Magnetization steps of spins 1/2 on a polyhedron of 20 triangles and 5 quadrilaterals

All 17 sites have spin s = 1/2. H = Σ J Sᵢ·Sⱼ over 40 bonds:
J = 1 on the path 1–2–…–17, 1–4, 1–5, 2–6, 2–8, 2–10, 3–11, 4–11, 4–12, 4–17, 5–7, 5–16, 5–17, 7–9, 7–14, 7–16, 9–11, 9–13, 9–14, 11–13, 12–15, 12–17, 13–15, 14–16, 15–17
Bound the lowest energy E(S) of each total spin. With M the total Sᶻ, which M are provably the ground state's in H − hM?

Bounds on E(S) are rounded outwards (lower ones down, upper ones up), and the largest ε is rounded up. Gaps, steps and percentages come from the printed numbers.

The polarized state has E(17/2) = 40×0.25 = 10. A magnon Σ uᵢS⁻ᵢ lowers this by ε if εuᵢ = Σⱼ J sⱼ(uᵢ − uⱼ). Here Σⱼ J sⱼ is 1.5 on {1,3,6,8,10}, 2.5 on {2,12…17} and 3 on {4,5,7,9,11}, which leads to ε(ε² − 4ε + 5/2)(ε² − 6ε + 17/2)(ε⁶ − 15ε⁵ + 90ε⁴ − (2199/8)ε³ + (3585/8)ε² − (2945/8)ε + 7589/64)² = 0. The largest ε is just under 3.9881 (2-fold). Magnons are bosons whose hard cores and SᶻSᶻ repulsion (J > 0) only raise the energy, so E(17/2 − k) ≥ 10 − 3.9881k, and ε is the saturation field.

For S = 7/2, split H − 3M into solvable pieces, whose minima add up to a lower bound. S(A) sums the spins on the sites A, and a ⊗ b → c gives the sizes of two spins and of their sum. M′ is a piece's own M:
  (4/11) S₂·S(1,8) − (6/11)M′ is least at 1/2 ⊗ 1 → 1/2: (4/11)×(−1) − (6/11)×(1/2) = −7/11; likewise S₂·S(1,10), S₂·S(3,6), S₂·S(3,8) and S₂·S(6,10)
  (9/55) S₂·S(1,3,6,8,10) is least at 1/2 ⊗ 5/2 → 2: (9/55)×(−7/4) = −63/220
  (19/55) S₄·S(1,3) − (57/110)M′ is least at 1/2 ⊗ 1 → 1/2: (19/55)×(−1) − (57/110)×(1/2) = −133/220; likewise S₅·S(1,6), S₇·S(6,8), S₉·S(8,10) and S₁₁·S(3,10)
  (1/5) S₁₅·S(12,13,14,16,17) is least at 1/2 ⊗ 5/2 → 2: (1/5)×(−7/4) = −7/20
  (3/10) S(1,4,5)² − (42/55)M′ is least at spin 1/2: (3/10)×(3/4) − (42/55)×(1/2) = −69/440; likewise S(3,4,11)², S(5,6,7)², S(7,8,9)² and S(9,10,11)²
  (1/5) S(4,5,17)² is least at spin 1/2: (1/5)×(3/4) = 3/20; likewise S(4,11,12)², S(5,7,16)², S(7,9,14)² and S(9,11,13)²
  (3/10) S(4,12,17)² − (9/10)M′ is least at spin 1/2: (3/10)×(3/4) − (9/10)×(1/2) = −9/40; likewise S(5,16,17)², S(7,14,16)², S(9,13,14)² and S(11,12,13)²
  (1/5) S(12,13,15)² − (3/5)M′ is least at spin 1/2: (1/5)×(3/4) − (3/5)×(1/2) = −3/20; likewise S(12,15,17)², S(13,14,15)², S(14,15,16)² and S(15,16,17)²
  (3/55) S(1,3)·S(2,4) − (3/55)M′ is least at 1 ⊗ 1 → 0: (3/55)×(−2) − (3/55)×0 = −6/55; likewise S(1,6)·S(2,5), S(2,7)·S(6,8), S(2,9)·S(8,10) and S(2,11)·S(3,10)
Bonds in several pieces get their full J: 2×4/11 + 9/55 + 2×3/55 = 1 on 1–2; 3/5 + 19/55 + 3/55 = 1 on 1–4; 3/5 + 2/5 = 1 on 4–5, 4–12, 12–13; 2×2/5 + 1/5 = 1 on 12–15 (and bonds equivalent by symmetry). The pieces' fields total 42/55 + 2×6/11 + 2×57/110 + 2×3/55 = 3 on 1, 3, 6, 8, 10; 5×6/11 + 5×3/55 = 3 on 2; 9/10 + 2×42/55 + 57/110 + 3/55 = 3 on 4, 5, 7, 9, 11; 2×9/10 + 2×3/5 = 3 on 12, 13, 14, 16, 17; 5×3/5 = 3 on 15. Subtract the squares' s(s+1) terms, 45/4. The sum is −5×7/11 − 63/220 − 5×133/220 − 7/20 − 5×69/440 + 5×3/20 − 5×9/40 − 5×3/20 − 5×6/55 − 45/4 = −226/11, so at M = S, E(S) ≥ −226/11 + 3S.

A moment bound minimizes ⟨H⟩ requiring only ⟨O†O⟩ ≥ 0 for spin polynomials O of a given degree, and that S² acts as S(S+1) in the moments used. From degree 2 it also uses two facts about a sector's lowest state: ⟨[H, Sᵢ·Sⱼ×Sₖ]⟩ = 0, and ⟨[O, [H, O]]⟩ ≥ 0 for O = Σ c Sᵢ·Sⱼ. At S = 7/2 the sizes are 22 (<0.1 s) and 796 (3 s) moments. Certified bounds on E(S), with the pieces retuned for each S:
S | multiplets | magnons ≥ | pieces ≥ | degree 1 ≥ | degree 2 ≥ | trial ≤
15/2 | 16 | 6.011 | 5.611 | −4.355 | 5.855 | 6.012
13/2 | 119 | 2.023 | 1.222 | −7.686 | 2.036 | 2.348
11/2 | 544 | −1.965 | −2.968 | −10.566 | −1.273 | −0.757
9/2 | 1700 | −5.953 | −6.731 | −12.991 | −4.090 | −3.634
7/2 | 3808 | −9.941 | −10.046 | −14.789 | −6.316 | −5.858
5/2 | 6188 | −13.929 | −11.000 | −15.854 | −7.949 | −7.379
3/2 | 7072 | −17.917 | −11.000 | −16.180 | −8.966 | −8.601
1/2 | 4862 | −21.905 | −11.000 | −15.725 | −9.173 | −8.685

Relative to the spectrum's width, about 10 + 8.685 = 18.685, the worst gaps to the trial energies are 71% for magnons (at S = 1/2), 22% for pieces (at S = 7/2), 55% for degree 1 (at S = 15/2) and 3.1% for degree 2 (at S = 5/2).

M = S is lowest wherever its trial energy − hS is below the lower bound − hS′ of every other spin S′. That proves these steps below saturation:
  M = 3/2 between h = −8.601 + 9.173 = 0.572 and −7.949 + 8.601 = 0.652
  M = 13/2 between h = 2.348 + 1.273 = 3.621 and 6.011 − 2.348 = 3.663
  M = 15/2 between h = 6.012 − 2.036 = 3.976 and 10 − 6.012 = 3.988
The widest of these, at 3/17 of the full M, spans 2.0% of the saturation field. The table leaves M = 1/2, 5/2, 7/2, 9/2 and 11/2 undecided.